Weighted clusters for the SU(4) Heisenberg model on a modulated dice lattice, J = (0.3, 0.5, 1, 0.5)

SU(4) spins, each with four colours, sit on an infinite dice lattice with a periodic pattern of couplings. Its 2D cell has nine sites (A1 to A3, B1 to B3, C1, C2, D), and C2(−1,0) is C2 shifted by (−1,0) cells. Each cell's 18 bonds form four symmetry classes:
class 1, J₁ = 0.3: A1–B1, A2–B3, A3–B2 (making dimers)
class 2, J₂ = 0.5: A1–C1, A1–C2, A2–C1, A2–C2(−1,0), A3–C1, A3–C2(0,−1) (making a connected net)
class 3, J₃ = 1: A1–B2(0,1), A1–B3, A2–B1(−1,0), A2–B2, A3–B1, A3–B3(1,−1) (making hexagons)
class 4, J₄ = 0.5: A1–D(0,1), A2–D, A3–D(1,0) (making three-arm stars)
H = Σ J Pᵢⱼ counts each bond once. Pᵢⱼ swaps two sites' colours. Bound the ground-state energy per site, e.

Bounds are rounded outwards (lower ones down, upper ones up). Unless stated otherwise, gaps and percentages come from the printed numbers.

Let p₁, p₂, p₃, p₄ be the means of ⟨P⟩ over each class. Then e = 0.1 p₁ + (1/3)p₂ + (2/3)p₃ + (1/6)p₄. The contents of Young diagrams with at most four rows show p₃ ≥ −1 on a bond, 2p₂ + 2p₃ + p₄ ≥ −3 on a five-arm star (A1, B3, C1, C2, B2(0,1), D(0,1)) and p₁ + 2p₂ + 2p₃ + p₄ ≥ −3 on a six-arm star (A1, B1, B3, C1, C2, B2(0,1), D(0,1)). Multiplying by 1/3, 1/15 and 0.1 and summing gives e ≥ −0.8334.

Any state bounds e from above. These repeat a unit along the given cell vectors, perhaps with commuting or disjoint gates on top, so that interval arithmetic can evaluate them on the infinite lattice.
optimized unit | repeated by | e ≤
nine unentangled spins | (1,0) (0,1) | 10⁻⁶
two 8-site and two 1-site clusters | (1,0) (1,−2) | −0.5636
two 8-site and two 1-site clusters joined by six 2-site gates | (1,0) (1,−2) | −0.5762

For Anderson's cluster bound, spread one cell's total couplings, 0.9 for p₁, 3 for p₂, 6 for p₃ and 1.5 for p₄, over the matching terms in a cluster, to make an operator W. Averaged over its symmetry copies, ⟨W⟩ = 9e in the ground state, so e ≥ λ/9 for its lowest eigenvalue λ. The weights can be tuned, and other terms added with weights that cancel over equivalent places, since neither changes that average. These are four of 20 clusters tried with tuned weights, each the best trade-off of bound and simplicity in its size range, except II, picked as a weaker contrast:
I, A1 with its six neighbours: A1, B1, D(0,1), C1, C2, B3, B2(0,1)
II, B1 with its three neighbours and three further sites: B1, A1, D(0,1), A3, A2(1,0), C1(1,0), C2(0,−1)
III, A1 with its six neighbours and two further sites: A1, B1, D(0,1), C1, C2, B3, B2(0,1), A3, A2(1,0)
IV, B1 with its three neighbours and six further sites: B1, A1, A3, A2(1,0), D(1,0), A1(1,−1), C1, C2, B2(1,0), B3(1,−1)

The table has certified lower bounds on e, with the number of free weights in brackets. The gap is from a row's best bound to the best trial state's energy, relative to 0.8929, that state's depth below the infinite-temperature energy 19/60.
cluster | sites | bonds by class | equal weights | tuned weights | added pair terms | added three-site terms | gap | seconds
I | 7 | 1+2+2+1 | −0.8254 | none free | −0.8113 (1) | none free | 26% | 0.3
II | 7 | 1+2+2+1 | −1.0589 | none free | none free | none free | 54% | 0.1
III | 9 | 1+4+4+1 | −0.9057 | −0.8106 (2) | −0.8106 (3) | not run | 26% | 1
IV | 10 | 1+4+6+3 | −0.8149 | −0.7910 (4) | −0.7855 (8) | not run | 23% | 6
On IV, tuned weights close 10% of the gap from −0.8149 and added pair terms 2.3%.

Number the sites of IV from 1 to 10. Each row's terms share its weight evenly.
for | terms | equal weight | mean in a ground state of that W | tuned weight
p₁ | 1–2 | 0.9 | −0.634 | 0.9
p₂ | 2–7, 2–8 | 1.5 | −0.774 | 1.25
p₂ | 3–7, 4–8 | 1.5 | −0.541 | 1.75
p₃ | 1–3, 1–4 | 2 | −0.610 | 3.2
p₃ | 3–10, 4–9 | 2 | −0.576 | 2.02
p₃ | 6–9, 6–10 | 2 | −0.809 | 0.78
p₄ | 3–5, 4–5 | 1 | −0.539 | 1.21
p₄ | 5–6 | 0.5 | −0.523 | 0.29
Equal weights let p₃ be −0.809 on 6–9 but −0.576 on the equivalent 3–10. Tuning gives these two terms the weights 0.39 and 1.0, and both means become −0.634 in a mixture of the tuned W's lowest states. For the Young diagrams [3,3,2,2], [3,3,3,1], [4,2,2,2], [4,3,2,1], [4,4,1,1], W's lowest levels are −7.1194, −6.8788, −6.7367, −6.5844, −5.8396, and no other sector goes below the least of them. With these rounded weights, interval Cholesky factorization proves W ≥ −7.1194, so e ≥ −0.7911. The table's −0.7910 comes from a separate certificate, with the weights tuned to seven decimals.

That optimum still tells apart operators that the lattice makes equivalent. Added terms equalize the sets (a), (b) and (c) in turn, each the best of up to four tried, using three of the four further free weights.
set | added terms | mean just before its turn | weight
(a) | P on 1–5 | 0.085 | 0.255
(a) | P on 5–9, 5–10 | −0.240 | −0.255
(b) | P on 1–9, 1–10 | 0.095 | 0.215
(b) | P on 9–10 | −0.102 | −0.215
(c) | P on 1–6 | 0.469 | 0.253
(c) | P on 3–9, 4–10 | 0.330 | −0.253
The eight earlier weights are now 0.9, 1.099, 1.901, 2.971, 1.983, 1.046, 1.091, 0.409. With this rounding, W ≥ −7.0699, so e ≥ −0.7856, a gain of 0.0055. With unrounded weights, the three steps bring 36%, 27% and 37% of the gain. The table's −0.7855 comes from a separate certificate, with all eight free weights tuned to seven decimals.

The best lower bound is the table's entry for IV with added pair terms, whose certificate isn't printed. So −0.7855 ≤ e ≤ −0.5762, which is 0.5762 to 0.7855 below the unentangled state's 0.
uncertified mean | optimum of cluster IV | best trial state | difference × coefficient in e
p₁ | −0.5315 | 0.2738 | 0.0805
p₂ | −0.6758 | −0.0571 | 0.2062
p₃ | −0.6401 | −0.7461 | −0.0707
p₄ | −0.4817 | −0.5228 | −0.0069
The last column adds up to 0.2091, which differs from cluster IV's gap of 0.2093 owing to rounding.

Reusing cluster I, without added terms, at other values of J₂ gives these bounds, beside its uncertified means:
J₂ | e ≥ | p₁ | p₂ | p₃ | p₄
−0.1 | −0.8411 | −0.04 | 0.34 | −0.99 | −0.91
0.1 | −0.8076 | −0.02 | 0.14 | −0.99 | −0.91
0.3 | −0.8008 | −0.05 | −0.05 | −0.99 | −0.74
0.7 | −0.8776 | 0.03 | −0.44 | −0.99 | −0.08
0.9 | −0.9392 | 0.06 | −0.48 | −0.98 | −0.02
1.3 | −1.1687 | 0.08 | −0.99 | −0.48 | 0.01
Used as a trial state at another J₂, the original ground state has energy e + ((2/3)p₂)(J₂ − 0.5), which can't be below that row's bound. Since e ≤ −0.5762, J₂ = −0.1 gives p₂ ≤ (−0.8411 + 0.5762)/(−0.4) ≤ 0.663.